Lehmann's bounds on four ¹Σg⁺ levels of He₃⁴⁺ (line, R = 1.25 bohr)

Two electrons move in the continuum around fixed nuclei: He(1), He(2) and He(3) lie on a line in that order, with spacing R, where R = 1.25. In atomic units Ĥ = h₁ + h₂ + 1/r₁₂, with h = −∇²/2 − 2/r_He(1) − 2/r_He(2) − 2/r_He(3). Energies omit the nuclear repulsion, 2·4/1.25 + 4/2.5 = 8. The point group is D∞h, of whose rotations about the z axis only multiples of 45° are used to sort the states. In the sector ¹Σg⁺ (totally symmetric), the levels are E₀ ≤ E₁ ≤ …, with each multiplet counted once. Enclose the lowest few together.

Energy bounds are rounded outwards (lower ones and ρ down, upper ones up), and certified gaps are rounded up. Heights above E₀ and their percentages come from the printed bounds.

The states of h below −0.82 are counted by the eigenvalues above 1 of its Birman–Schwinger kernel. Expanding that in 1950 Sturmians, with a bound on the rest, shows that eigenvalue number 32 is at most 0.965, so there are only 31: 6×σg + 5×σu + 4×πu + 2×πg + 2×δg + δu + φu. Gaussian orbitals |i⟩ approximate those, and 2×πu + 2×σg + πg + 2×σu + δg more allow for correlation. Bounds on their residuals prove h ≥ Σ eᵢ|i⟩⟨i| − 0.82(1 − P), where P projects on all 43. These are the main ones used below, with their radius about the centre of charge, their mean inverse distance from each kind of centre (which shows where they sit) and their e:

orbital | √⟨r²⟩ | ⟨1/r_He(1)⟩ | ⟨1/r_He(2)⟩ | e
1σg | 0.898 | 0.94 | 1.86 | −5.338
1σu | 1.36 | 1.30 | 0.86 | −4.321
2σg | 1.42 | 1.18 | 1.26 | −3.458
3σg | 2.1 | 0.55 | 0.64 | −2.120
4σg | 3.1 | 0.46 | 0.52 | −1.502
5σg | 3.9 | 0.33 | 0.35 | −1.165

Without repulsion a configuration has its bare energy, the sum of its e. A state with an electron outside P is only known to lie above −5.338 − 0.82 = −6.158, a ceiling on every bound from these orbitals. Bazley's projection restores part of the repulsion: by Cauchy–Schwarz, 1/r₁₂ is at least the operator that is (Q r₁₂ Q)⁻¹ on a set Q of configurations and 0 elsewhere, so that replacement lowers every level.

Alone in Q, a configuration is lifted by 1/⟨r₁₂⟩, which is less than its true ⟨1/r₁₂⟩, while the others stay at their bare energies. The lowest few are:

sector | configuration | bare | ⟨r₁₂⟩ | bare + 1/⟨r₁₂⟩ | ⟨1/r₁₂⟩
¹Σg⁺ | (1σg)² | −5.338 − 5.338 = −10.676 | 1.142 | −9.80 | 1.18
¹Σg⁺ | 1σg 2σg | −5.338 − 3.458 = −8.796 | 1.445 | −8.10 | 1.11
¹Σg⁺ | (1σu)² | −4.321 − 4.321 = −8.642 | 1.693 | −8.05 | 0.930
¹Σg⁺ | 1σg 3σg | −5.338 − 2.120 = −7.458 | 2.128 | −6.99 | 0.604
¹Σg⁺ | (2σg)² | −3.458 − 3.458 = −6.916 | 1.765 | −6.35 | 0.879
¹Σg⁺ | 1σg 4σg | −5.338 − 1.502 = −6.840 | 2.981 | −6.50 | 0.463
¹Σg⁺ | 1σg 5σg | −5.338 − 1.165 = −6.503 | 3.770 | −6.24 | 0.341

That projection supplies a ρ ≤ Eₙ. Take the lowest n Ritz functions ψ of K correlated Gaussians, with upper bounds λ and residuals r = (Ĥ − λ)ψ. If their matrix of (Ĥ − x)(Ĥ − ρ) has k negative eigenvalues, then at least k levels lie between x and ρ, so Eₙ₋ₖ > x. That is Lehmann's bound. Even with half its kinetic energy, h is certified to stay above −7.6. So with T the electrons' kinetic energy and any s > 0, Ĥ + c ≥ (T + s)/2 for c = 15.2 + s/2. Dividing the product by Ĥ + c gives a weighted bound, in which (ρ + c)μ takes the place of ‖r‖² when x is near λ, for a certified μ ≥ 2⟨r|(T + s)⁻¹|r⟩. For comparison, "one by one" estimates the gap from applying that to single functions from the top down, each taking as its ρ the better of the result for the level above and Bazley's bound on it.

¹Σg⁺ has 8·9/2 (σg⊗σg) + 7·8/2 (σu⊗σu) + 6·7/2 (πu⊗πu) + 3·4/2 (πg⊗πg) + 3·4/2 (δg⊗δg) + 1·2/2 (δu⊗δu) + 1·2/2 (φu⊗φu) = 99 configurations. With Q made from the lowest orbitals:

orbitals | size of Q | E₀ ≥ | E₁ ≥ | E₂ ≥ | E₃ ≥ | E₄ ≥
1 | 1 | −9.801 | −8.796 | −8.642 | −7.458 | −6.916
2 | 2 | −9.775 | −8.796 | −8.010 | −7.458 | −6.916
3 | 4 | −9.739 | −8.136 | −7.722 | −7.458 | −6.840
5 | 5 | −9.731 | −8.135 | −7.722 | −7.458 | −6.840
8 | 9 | −9.721 | −8.133 | −7.712 | −6.969 | −6.840
12 | 16 | −9.715 | −8.116 | −7.691 | −6.964 | −6.503
18 | 29 | −9.709 | −8.113 | −7.683 | −6.950 | −6.473
31 | 54 | −9.705 | −8.106 | −7.674 | −6.948 | −6.461
37 | 75 | −9.689 | −8.093 | −7.651 | −6.930 | −6.458
43 | 99 | −9.667 | −8.064 | −7.596 | −6.925 | −6.433

Take n = 4, ρ = −6.433, s = 5 and c = 17.7. In brackets is each Ritz value's gap to its weighted lower bound, with both rounded outwards:

K | λ₀ | λ₁ | λ₂ | λ₃ | seconds
8 | −9.466 (3.746) | −7.911 (2.488) | −7.226 (2.876) | −6.683 (2.575) | 0.5
16 | −9.588 (0.280) | −7.980 (0.714) | −7.460 (1.050) | −6.861 (1.416) | 1.0
32 | −9.617 (0.054) | −8.018 (0.122) | −7.500 (0.275) | −6.897 (0.467) | 2.2
64 | −9.6224 (0.0084) | −8.025 (0.025) | −7.513 (0.041) | −6.906 (0.073) | 5.3
128 | −9.62327 (0.00080) | −8.0266 (0.0023) | −7.5149 (0.0046) | −6.9082 (0.0074) | 19
256 | −9.623351 (0.000084) | −8.02680 (0.00022) | −7.51513 (0.00042) | −6.90837 (0.00072) | 78

At K = 256, the certified gaps compare with the estimates from the matrix's diagonal alone:

level | ‖r‖²/(ρ − λ) | unweighted gap | μ(ρ + c)/(ρ − λ) | weighted gap | one by one
E₀ | 0.335/3.190351 ≈ 0.11 | 0.11 | 2.35×10⁻⁵·11.267/3.190351 ≈ 8.3×10⁻⁵ | 0.000084 | 0.00014
E₁ | 0.336/1.59380 ≈ 0.21 | 0.22 | 3.05×10⁻⁵·11.267/1.59380 ≈ 0.00022 | 0.00022 | 0.00061
E₂ | 0.306/1.08213 ≈ 0.28 | 0.29 | 3.88×10⁻⁵·11.267/1.08213 ≈ 0.00040 | 0.00042 | 0.00069
E₃ | 0.266/0.47537 ≈ 0.56 | 0.56 | 3.00×10⁻⁵·11.267/0.47537 ≈ 0.00071 | 0.00072 | 0.00071

level | leading configurations (uncertified) | best enclosure | height above E₀
E₀ | (1σg)² 94% | [−9.623435, −9.623351] | —
E₁ | (1σu)² 52%, 1σg 2σg 40% | [−8.02702, −8.02680] | [1.596331, 1.596635] (±0.0095%)
E₂ | 1σg 2σg 52%, (1σu)² 41% | [−7.51555, −7.51513] | [2.107801, 2.108305] (±0.012%)
E₃ | 1σg 3σg 93% | [−6.90909, −6.90837] | [2.714261, 2.715065] (±0.015%)